Handy–Bessis bounds for the potential x on x > 0

A particle is held in x > 0 by a hard wall, where ψ = 0. It has H = p² + V, with V = x and ħ = 2m = 1. Bound the lowest level, E₀.

Bounds, including derived ones, are rounded outwards (lower ones down, upper ones up). Widths and widening factors come from the printed numbers.

The lowest state has no node, so μₜ = ∫xᵗψ dx are the moments of a positive measure. For a test function h, (H − E)h = R with
  R = −h″ + (x − E)h.
At E = E₀, ∫Rψ dx = −σh(0), where σ = |ψ′| at x = 0. Taking h = xᵗ gives
  μₜ₊₁ − Eμₜ − t(t − 1)μₜ₋₂ + σδₜ₀ = 0
With μ₀ = 1, in terms of E and μ₁,
  σ = E − μ₁
  μ₂ = Eμ₁
  μ₃ = 2 + E²μ₁
  μ₄ = 2E + 6μ₁ + E³μ₁
  μ₅ = 2E² + 18Eμ₁ + E⁴μ₁

Their Hankel matrix must be positive, also when weighted by x. For instance,
  μ₂ − μ₁² = Eμ₁ − μ₁² ≥ 0
  μ₁μ₃ − μ₂² = 2μ₁ ≥ 0
Where that fails, some h has R > 0 and is not negative at a wall, which the integral above forbids at E₀. At E = 1.9,
  h = x³ − 7x² + 14x + 0.4
  h″ = 6x − 14
  R = x⁴ − 8.9x³ + 27.3x² − 32.2x + 13.24
R is positive for x > 0, with minimum 0.44 at x ≈ 1.02. As h > 0 too, the local energy E + R/h exceeds E, and E₀ > 1.9 (Barta).
At E = 3,
  h = x⁵ − 12x⁴ + 43x³ − 14x² − 112x + 4
  h″ = 20x³ − 144x² + 258x − 28
  R = x⁶ − 15x⁵ + 79x⁴ − 163x³ + 74x² + 82x + 16
R is positive for x > 0, with minimum 1.4 at x ≈ 2.59. Here h(0) = 4, and h changes sign at x ≈ 0.0356 and 3.37. Kept only where h < 0, so that hR < 0, the test function is a trial state of energy below E, so E₀ < 3.
The table has the best bounds found as more moments are used, each with an exactly checked h. Diagonalization guides the search for E. The interval's width is relative to the first excitation energy, E₁ − E₀ ≈ 1.75.

moments up to | matrix size | E₀ | width | seconds
x² | 2 | ≥ −0.01 | — | 0.03
x⁴ | 3 | ≥ 2.04 | — | 0.04
x⁶ | 4 | [2.08, 2.84] | 0.43 | 0.04
x⁸ | 5 | [2.27, 2.364] | 0.054 | 0.05
x¹⁰ | 6 | [2.324, 2.364] | 0.023 | 0.05
x¹² | 7 | [2.3371, 2.3407] | 0.0021 | 0.07
x¹⁴ | 8 | [2.3372, 2.33854] | 7.7×10⁻⁴ | 0.08
x¹⁶ | 9 | [2.33803, 2.338136] | 6.1×10⁻⁵ | 0.08
x²⁰ | 11 | [2.3381067, 2.3381093] | 1.5×10⁻⁶ | 0.1
x²⁴ | 13 | [2.33810736, 2.33810743] | 4.0×10⁻⁸ | 0.2

With moments up to x⁸: leaving out the matrix weighted by x widens the interval to [2.20, 2.364], by a factor of 1.7. Any positive factor may multiply both the measure and the test function, which changes the recursion. With moments up to x⁸, and factors scaled to the diagonalized state's size:

factor | E₀ | width
exp(−0.4x) | [2.319, 2.388] | 0.039
exp(−x) | [2.325, 2.344] | 0.011
exp(−2x) | [2.3339, 2.3406] | 0.0038

With the factor exp(−2x),
  R = −h″ + 4h′ + (x − 4 − E)h
  μₜ₊₁ − [4 + E]μₜ + 4tμₜ₋₁ − t(t − 1)μₜ₋₂ + σδₜ₀ = 0
At E = 2.332,
  h = x⁷ − 14x⁶ + 40x⁵ + 60x⁴ + 237x³ + 271x² + 138.6x + 0.01
  h′ = 7x⁶ − 84x⁵ + 200x⁴ + 240x³ + 711x² + 542x + 138.6
  h″ = 42x⁵ − 420x⁴ + 800x³ + 720x² + 1422x + 542
  R = x⁸ − 20.332x⁷ + 156.648x⁶ − 571.28x⁵ + 1077.08x⁴ − 1069.684x³ + 546.628x² − 131.6052x + 12.33668
R is positive for x > 0, with minimum 0.088 at x ≈ 0.853. Also h > 0, so E₀ > 2.332.
At E = 2.342,
  h = x⁷ + 100x⁶ − 310x⁵ − 1070x⁴ − 2940x³ − 3660x² − 1808x + 0.3
  h′ = 7x⁶ + 600x⁵ − 1550x⁴ − 4280x³ − 8820x² − 7320x − 1808
  h″ = 42x⁵ + 3000x⁴ − 6200x³ − 12840x² − 17640x − 7320
  R = x⁸ + 93.658x⁷ − 916.2x⁶ + 3254.02x⁵ − 5354.06x⁴ + 4065.48x³ − 1036.28x² − 173.364x + 86.0974
R is positive for x > 0, with minimum 1.8 at x ≈ 0.473. Here h(0) = 0.3, and h changes sign at x ≈ 1.66×10⁻⁴ and 5.74, so E₀ < 2.342.

moments up to | E₀ with this factor | width | seconds
x² | ≥ −0.01 | — | 0.02
x⁴ | [2.12, 4.85] | 1.6 | 0.03
x⁶ | [2.303, 2.39] | 0.050 | 0.03
x⁸ | [2.3339, 2.3406] | 0.0038 | 0.04
x¹⁰ | [2.33792, 2.33841] | 2.8×10⁻⁴ | 0.06
x¹² | [2.338089, 2.338121] | 1.8×10⁻⁵ | 0.07
x¹⁴ | [2.3381062, 2.3381083] | 1.2×10⁻⁶ | 0.07
x¹⁶ | [2.33810737, 2.33810755] | 1.0×10⁻⁷ | 0.07

Together, these bounds put E₀ in [2.33810737, 2.33810743]. E₀ is concave in the coefficient of x in V, with slope ⟨x⟩. The same method gives E₀ ≥ 2.2436219 at 0.94 and E₀ ≥ 2.4307205 at 1.06. The chords to E₀ ≤ 2.33810743 at 1 put ⟨x⟩ in [1.543, 1.575], and diagonalization gives 1.559.